Casimir bounds for Cr₉Gd₃ as a ring of 6 with a dangling site on each vertex

Sites 1…7, 9, 11 are Cr³⁺ (s = 3/2); sites 8, 10, 12 are Gd³⁺ (s = 7/2). H = Σ J Sᵢ·Sⱼ over 12 bonds (model values, cm⁻¹):
J = 20 on 1–2, 1–6, 2–3, 3–4, 4–5, 5–6
J = 8 on 1–7, 3–9, 5–11
J = 1 on 2–8, 4–10, 6–12
Bound E₀, the lowest of its 1.3×10⁸ energies, by splitting H into solvable pieces.

Bounds, including those in the coupled state's steps, are rounded outwards (lower ones down, upper ones up). Gaps, the slack and its shares come from the printed numbers.

If H is a sum of pieces, E₀ is at least the sum of their lowest eigenvalues. S(A) sums the spins on the sites A, so S(A)² = Σ s(s+1) + 2Σ Sᵢ·Sⱼ. Two such spins of sizes a and b, coupled to c (written a ⊗ b → c), have S(A)·S(B) = [c(c+1) − a(a+1) − b(b+1)]/2. Images are under the 6 symmetries generated by (2 6)(3 5)(8 12)(9 11) and (1 3)(4 6)(7 9)(10 12).

Minimizing each bond, E₀ ≥ −6×20×(3/2)×(3/2 + 1) − 3×8×(3/2)×(3/2 + 1) − 3×(3/2)×(7/2 + 1) = −560.25. That would need S₁·S(2,6,7) = −3×3.75 = −11.25, below its minimum −8.25.

A star is a site with some of its neighbours. A linear program shares the couplings among stars:
  8 S₁·S(2,6,7) ≥ −8×(3/2)×(9/2 + 1) = −66; likewise S₃·S(2,4,9) and S₅·S(4,6,11)
  S₂·S(1,3,8) ≥ −(3/2)×(13/2 + 1) = −11.25; likewise S₄·S(3,5,10) and S₆·S(1,5,12)
  11 S₁·S(2,6) ≥ −11×(3/2)×(3 + 1) = −66; likewise S₃·S(2,4) and S₅·S(4,6)
Pairs in several pieces get their full J: 11 + 8 + 1 = 20 on 1–2 (and pairs equivalent by symmetry). So E₀ ≥ −3×66 − 3×11.25 − 3×66 = −429.75.

Any state's mean energy bounds E₀ from above. A collinear state with 2, 4, 6, 7, 9, 11 down satisfies every bond and gives −6×45 − 3×18 − 3×5.25 = −339.75. In a coupled state Sᵢ acts as gᵢS(A) (projection theorem), with g = 1 at first. Joining A to B adds the energy K times the product S(A)·S(B), where K = Σ J gᵢgⱼ over the bonds between them:
  Align S(2,7) to 3: g = 1/2.
  Align S(4,6,11) to 9/2: g = 1/3.
  Align S(8,10,12) to 21/2: g = 1/3.
  S(4,6,11) with S₅, 9/2 ⊗ 3/2 → 3: product (12 − 24.75 − 3.75)/2 = −8.25, K = 2×20×(1/3) + 8×(1/3) = 16, energy −132; g scales by (24.75 − 8.25)/12 = 11/8 and −3/8.
  S(2,7) with S(4,5,6,11), 3 ⊗ 3 → 6: product (42 − 12 − 12)/2 = 9, K = 0, energy 0; g scales by 1/2 and 1/2.
  S₁ with S(2,4,5,6,7,11), 3/2 ⊗ 6 → 9/2: product (24.75 − 3.75 − 42)/2 = −10.5, K = 20×(1/4) + 20×(11/48) + 8×(1/4) = 139/12, energy −121.625; g scales by (3.75 − 10.5)/24.75 = −3/11 and 14/11.
  S(1,2,4,5,6,7,11) with S₉, 9/2 ⊗ 3/2 → 6: product (42 − 24.75 − 3.75)/2 = 6.75, K = 0, energy 0; g scales by (24.75 + 6.75)/42 = 3/4 and 1/4.
  S(1,2,4,5,6,7,9,11) with S₃, 6 ⊗ 3/2 → 9/2: product (24.75 − 42 − 3.75)/2 = −10.5, K = 20×(21/88) + 20×(7/32) + 8×(1/4) = 981/88, energy < −117.051; g scales by (42 − 10.5)/24.75 = 14/11 and −3/11.
  S(1…7,9,11) with S(8,10,12), 9/2 ⊗ 21/2 → 6: product (42 − 24.75 − 120.75)/2 = −51.75, K = 1×(147/484)×(1/3) + 2×1×(49/176)×(1/3) = 833/2904, energy < −14.844.
So E₀ ≤ −132 − 121.625 − 117.051 − 14.844 = −385.52, with S = 6.

method | certified E₀ | relative gap to −403.36
12 bonds | ≥ −560.25 | 39%
+ 24 stars | ≥ −429.75 | 6.5%
+ mixtures of S(A)², S(B)², S(A)·S(B) on pairs, ≤ 6 connected sites, stars or bicliques (0.1 s) | ≥ −429.75 | 6.5%
SDP, ⟨O†O⟩ ≥ 0 for O linear in the spins (16 moments, <0.1 s) | ≥ −563.06 | 40%
SDP, O quadratic (426 moments, 0.4 s) | ≥ −405.04 | 0.42%
collinear | ≤ −339.75 | 16%
coupled | ≤ −385.52 | 4.4%
matrix-product state (80 multiplets kept, S = 6, 5 s) | ≤ −403.36 | 0

Uncertified ⟨Sᵢ·Sⱼ⟩, averaged over images, in the matrix-product state (coupled state in brackets): −2.76 (−2.56) on 1–2, −2.44 (−2.67) on 1–7, −4.71 (−4.95) on 2–8. The last split's slack, −403.36 + 429.75 = 26.39, divides among its pieces by how far their means in that state (from unrounded correlations) exceed their minima:
piece | mean | minimum | share with images
11 S₁·S(2,6) | −60.65 | −66 | 61%
8 S₁·S(2,6,7) | −63.6 | −66 | 27%
S₂·S(1,3,8) | −10.22 | −11.25 | 12%